A sum of squares for the XY model in a field on a bow tie

Each site has a spin ½ with Pauli matrices X, Y, Z, and a string is a product of these. Enclose the lowest eigenvalue E₀ of
  (a) H = X₁X₂ + 2X₁X₃ + 2X₂X₃ + 2X₃X₄ + 2X₃X₅ + X₄X₅ + 2Y₁Y₂ + 4Y₁Y₃ + 4Y₂Y₃ + 4Y₃Y₄ + 4Y₃Y₅ + 2Y₄Y₅ − 3X₁ − 3X₂ − 3X₃ − 3X₄ − 3X₅
  (b) H = −2X₁X₂ − X₁X₃ − X₂X₃ − X₃X₄ − X₃X₅ − 2X₄X₅ − 4Y₁Y₂ − 4Y₁Y₃ − 4Y₂Y₃ − 4Y₃Y₄ − 4Y₃Y₅ − 4Y₄Y₅ − X₁ − X₂ − X₃ − X₄ − X₅

Bounds are rounded outwards (lower ones down, upper ones up). Unless stated otherwise, percentages come from the rounded numbers as printed.

(a) Giving each term its own lowest eigenvalue, E₀ ≥ −45. The aim is to write the energy as a constant plus squares A†A, whose means cannot be negative. H is unchanged by the site permutations (1 4 2 5) and (1 2). Average the ground state over the group that these generate, and write ≃ between operators that then have equal means. Then H ≃ 2X₁X₂ + 8X₁X₃ + 4Y₁Y₂ + 16Y₁Y₃ − 12X₁ − 3X₃. In A†A, two strings with real coefficients leave a cross term only if they commute, and a relative factor i reverses that. Take
  A₁ = 9 + 2Y₁Y₂ + Y₁Y₃ + 6Y₂Y₃ − 8X₂
    A₁² = 186 + 48Y₁Y₂ + 42Y₁Y₃ + 112Y₂Y₃ − 144X₂ − 16Y₁X₂Y₃ ≃ 186 + 48Y₁Y₂ + 154Y₁Y₃ − 144X₁ − 16Y₁X₂Y₃
  A₂ = 8 + 4X₁X₃ + 4X₂X₃ + 4Y₃Y₄ + 2Y₃Y₅ − 3X₃ − 2iZ₄Y₅
    A₂†A₂ = 129 + 64X₁X₃ + 64X₂X₃ + 64Y₃Y₄ + 32Y₃Y₅ − 48X₃ + 32X₁X₂ − 24X₁ − 24X₂ + 16Y₄Y₅ + 16Y₃X₄Y₅ ≃ 129 + 128X₁X₃ + 96Y₁Y₃ − 48X₃ + 32X₁X₂ − 48X₁ + 16Y₁Y₂ + 16Y₁X₂Y₃
Let W = A₁² + A₂†A₂, and compare it with the energy term by term:
operator | coefficient in W | in 16H
X₁X₂ | 32 | 32
X₁X₃ | 128 | 128
Y₁Y₂ | 48 + 16 = 64 | 64
Y₁Y₃ | 154 + 96 = 250 | 256
X₁ | −144 − 48 = −192 | −192
X₃ | −48 | −48
Y₁X₂Y₃ | −16 + 16 = 0 | 0
1 | 186 + 129 = 315 | 0
So 16H ≃ W − 315 + 6Y₁Y₃. As ⟨W⟩ ≥ 0 and no string's mean exceeds 1 in size, E₀ ≥ (−315 − 6)/16 = −321/16 = −20.0625.

For an upper bound, take these blocks side by side (unnormalized, with Z = 1 on ↑):
  3|↑↑↓⟩ − 4|↑↓↑⟩ − 3|↑↓↓⟩ + 3|↓↑↑⟩ + 4|↓↑↓⟩ − 3|↓↓↑⟩ on sites 1, 3 and 5, with ⟨X₁⟩ = ⟨X₅⟩ = 12/17, ⟨Y₁⟩ = ⟨Y₃⟩ = ⟨Y₅⟩ = 0, ⟨X₃⟩ = −9/17, ⟨X₁X₃⟩ = ⟨Y₁Y₃⟩ = ⟨X₃X₅⟩ = ⟨Y₃Y₅⟩ = −12/17
  |↑⟩ + |↓⟩ on site 2, with ⟨X₂⟩ = 1, ⟨Y₂⟩ = 0
  |↑⟩ + |↓⟩ on site 4, with ⟨X₄⟩ = 1, ⟨Y₄⟩ = 0
A term's mean is the product of its parts' means in the blocks. This gives ⟨H⟩ = 12/17 + 2·(−12/17) + 2·(−9/17) + 2·(−9/17) + 2·(−12/17) + 12/17 + 4·(−12/17) + 4·(−12/17) − 3·(12/17) − 3 − 3·(−9/17) − 3 − 3·(12/17) = −303/17 ≤ −17.8235.

Hence −20.0625 ≤ E₀ ≤ −17.8235, a gap of 13% of the trial energy's depth below the spectrum's mean (at 0). Numerically (uncertified) E₀ ≈ −19.5944, so the upper bound has 79% of the slack. Of the unrounded lower bound's slack in the ground state, in shares rounded to add up, the squares in turn hold 17%, 44%, and the leftover terms 39%.

(b) Term by term, E₀ ≥ −37. Average as before. Then H ≃ −4X₁X₂ − 4X₁X₃ − 8Y₁Y₂ − 16Y₁Y₃ − 4X₁ − X₃. Take
  A₁ = 4 + X₃X₄ − 4Y₄Y₅ − X₄ − iY₄Z₅ − iX₃Y₄Z₅ + Z₃Z₄
    A₁†A₁ = 37 + 8X₃X₄ − 32Y₄Y₅ − 8X₄ + 8Z₃Z₄ − 2Y₃Y₄ − 8X₅ − 8X₃X₅ − 2Z₃X₄Z₅ ≃ 37 − 32Y₁Y₂ − 16X₁ + 8Z₁Z₃ − 2Y₁Y₃ − 2Z₁X₂Z₃
  A₂ = 3X₁X₃ − X₁ − iZ₂Y₃ − iX₁Z₃Y₄ − 2iX₁Z₃Y₅
    A₂†A₂ = 16 − 6X₃ + 6X₁Z₂Z₃ − 6Y₃Y₄ − 12Y₃Y₅ + 4Y₄Y₅ ≃ 16 − 6X₃ + 6Z₁X₂Z₃ − 18Y₁Y₃ + 4Y₁Y₂
  A₃ = 6Y₁ − 6Y₃ + iZ₁ + 2iZ₁X₂ − 2iX₂Z₃
    A₃†A₃ = 81 − 72Y₁Y₃ − 12X₁ − 24X₁X₂ − 24X₂X₃ + 4X₂ − 4Z₁X₂Z₃ − 8Z₁Z₃ ≃ 81 − 72Y₁Y₃ − 8X₁ − 24X₁X₂ − 24X₁X₃ − 4Z₁X₂Z₃ − 8Z₁Z₃
Let W = A₁†A₁ + A₂†A₂ + A₃†A₃:
operator | in W | in 6H
X₁X₂ | −24 | −24
X₁X₃ | −24 | −24
Y₁Y₂ | −32 + 4 = −28 | −48
Y₁Y₃ | −2 − 18 − 72 = −92 | −96
X₁ | −16 − 8 = −24 | −24
X₃ | −6 | −6
Z₁Z₃ | 8 − 8 = 0 | 0
Z₁X₂Z₃ | −2 + 6 − 4 = 0 | 0
1 | 37 + 16 + 81 = 134 | 0
So 6H ≃ W − 134 − 20Y₁Y₂ − 4Y₁Y₃. Thus E₀ ≥ (−134 − 20 − 4)/6 = −79/3 ≥ −26.3334.

For an upper bound, take these blocks side by side:
  (1 − 4i)|↑↑⟩ + 5|↑↓⟩ + 5|↓↑⟩ + (1 + 4i)|↓↓⟩ on sites 1 and 2, with ⟨X₁⟩ = ⟨X₂⟩ = ⟨X₁X₂⟩ = 5/21, ⟨Y₁⟩ = ⟨Y₂⟩ = ⟨Y₁Y₂⟩ = 20/21
  (4 + i)|↑↑↑⟩ + (−1 + 6i)|↑↑↓⟩ + (−1 + 6i)|↑↓↑⟩ − 5|↑↓↓⟩ + (−1 + 5i)|↓↑↑⟩ − 6|↓↑↓⟩ − 6|↓↓↑⟩ + (−1 − 4i)|↓↓↓⟩ on sites 3, 4 and 5, with ⟨X₃⟩ = 12/77, ⟨Y₃⟩ = 226/231, ⟨X₄⟩ = ⟨X₅⟩ = 38/231, ⟨X₃X₄⟩ = ⟨X₃X₅⟩ = 4/33, ⟨Y₃Y₄⟩ = ⟨Y₃Y₅⟩ = 72/77, ⟨X₄X₅⟩ = 68/231, ⟨Y₄Y₅⟩ = 32/33
This gives ⟨H⟩ = −2·(5/21) − (5/21)·(12/77) − (5/21)·(12/77) − 4/33 − 4/33 − 2·(68/231) − 4·(20/21) − 4·(20/21)·(226/231) − 4·(20/21)·(226/231) − 4·(72/77) − 4·(72/77) − 4·(32/33) − 5/21 − 5/21 − 12/77 − 38/231 − 38/231 ≤ −24.9655.

Hence −26.3334 ≤ E₀ ≤ −24.9655, a gap of 5.5% of the trial energy's depth below the spectrum's mean (at 0). Numerically E₀ ≈ −25.4245, so the lower bound has 66% of the slack. The squares hold 10%, 9%, 52%, and the leftover terms 29%.